The low levels of BeHeH₂⁷⁺ as an uneven chain

Nuclei 1–4, of charges 2, 1, 1, 4, are fixed on the z axis at 0, 0.5, 1.5 and 2. An electron in ℝ³, at distances r₁, …, r₄ from them, has H = −½Δ − 2/r₁ − 1/r₂ − 1/r₃ − 4/r₄ in atomic units. Which levels lie below −3.645, and in what order?

Bounds are rounded outwards (lower ones down, upper ones up). Gaps come from the printed bounds.

The point group is C∞v, and no two sites are equivalent. Sectors with axial angular momentum 0, 1, 2 are σ, π, δ; π is 2-fold. The second level of σ is called 2σ. One s orbital on each of the 4 sites spans 4×σ, and the 12 p orbitals span 4×σ and 4×π.

The table gives the distances Rᵢⱼ and, from their unrounded values, the potential of the other charges Zⱼ and ⟨H⟩ (rounded up) in each nucleus's own 1s orbital.
site | to 1 | to 2 | to 3 | to 4 | Σ Zⱼ/Rᵢⱼ | 1s energy
1 | 0 | 0.5 | 1.5 | 2 | 4.67 | −6.11
2 | 0.5 | 0 | 1 | 1.5 | 7.67 | −5.35
3 | 1.5 | 1 | 0 | 0.5 | 10.3 | −5.98
4 | 2 | 1.5 | 0.5 | 0 | 3.67 | −11.5

By Birman–Schwinger, the levels below −(2.7)²/2 are as many as the eigenvalues above 2.7 of Σ ZᵢPᵢₙ/n, where Zᵢ is site i's charge and Pᵢₙ projects on its shell n of Sturmians (hydrogen orbitals with exponent 2.7) in the inner product of −½Δ + 3.645. Past shell N, replacing 1/n by 0 can only lower that count, and by 1/(N+1) only raise it. The larger count is finite once 8/(N+1) < 2.7, from N = 2 on. Interval arithmetic gives these numbers of levels in each sector, and of states in all:
N | σ | π | others | states | time
2 | 2–9 | 0–3 | 0 | 2–15 | 10 ms
3 | 2–5 | 1–2 | 0 | 4–9 | 20 ms
4 | 3–4 | 1 | 0 | 5–6 | 20 ms
6 | 4 | 1 | 0 | 6 | 30 ms
Once angular momentum 3 has no level, the centrifugal term empties all higher ones. So exactly 6 states, not counting spin, lie below −3.645.

Moving the exponent from 2.7 until a count changes encloses each level E.
level | N=4 (80 ms) | N=8 (0.1 s) | N=20 (1.9 s) | functions | last gap/(−E)
1σ | [−12.7, −10.3] | [−11.89, −11.36] | [−11.709, −11.655] | 840 | 0.5%
2σ | [−7.14, −6.30] | [−6.87, −6.75] | [−6.8322, −6.8229] | 840 | 0.1%
3σ | [−5.72, −4.16] | [−5.27, −5.02] | [−5.181, −5.160] | 840 | 0.4%
4σ | [−4.46, −3.49] | [−4.14, −3.94] | [−4.064, −4.044] | 840 | 0.5%
1π | [−4.85, −4.30] | [−4.695, −4.641] | [−4.6809, −4.6789] | 760 | 0.04%
Of 4 pairs of levels in different sectors, these columns order 2, 4 and 4. N = 20 proves 1σ < 2σ < 3σ < 1π < 4σ.

The first excitation, to 2σ, costs between 4.82 and 4.89.

With all lengths times 0.5, N = 20 gives 1σ in [−14.761, −14.745], 2σ in [−9.3167, −9.3087], 3σ in [−5.1139, −5.1103], 1π in [−5.99263, −5.99218] and 4σ in [−4.345, −4.333]. So on the way 3σ crosses 1π.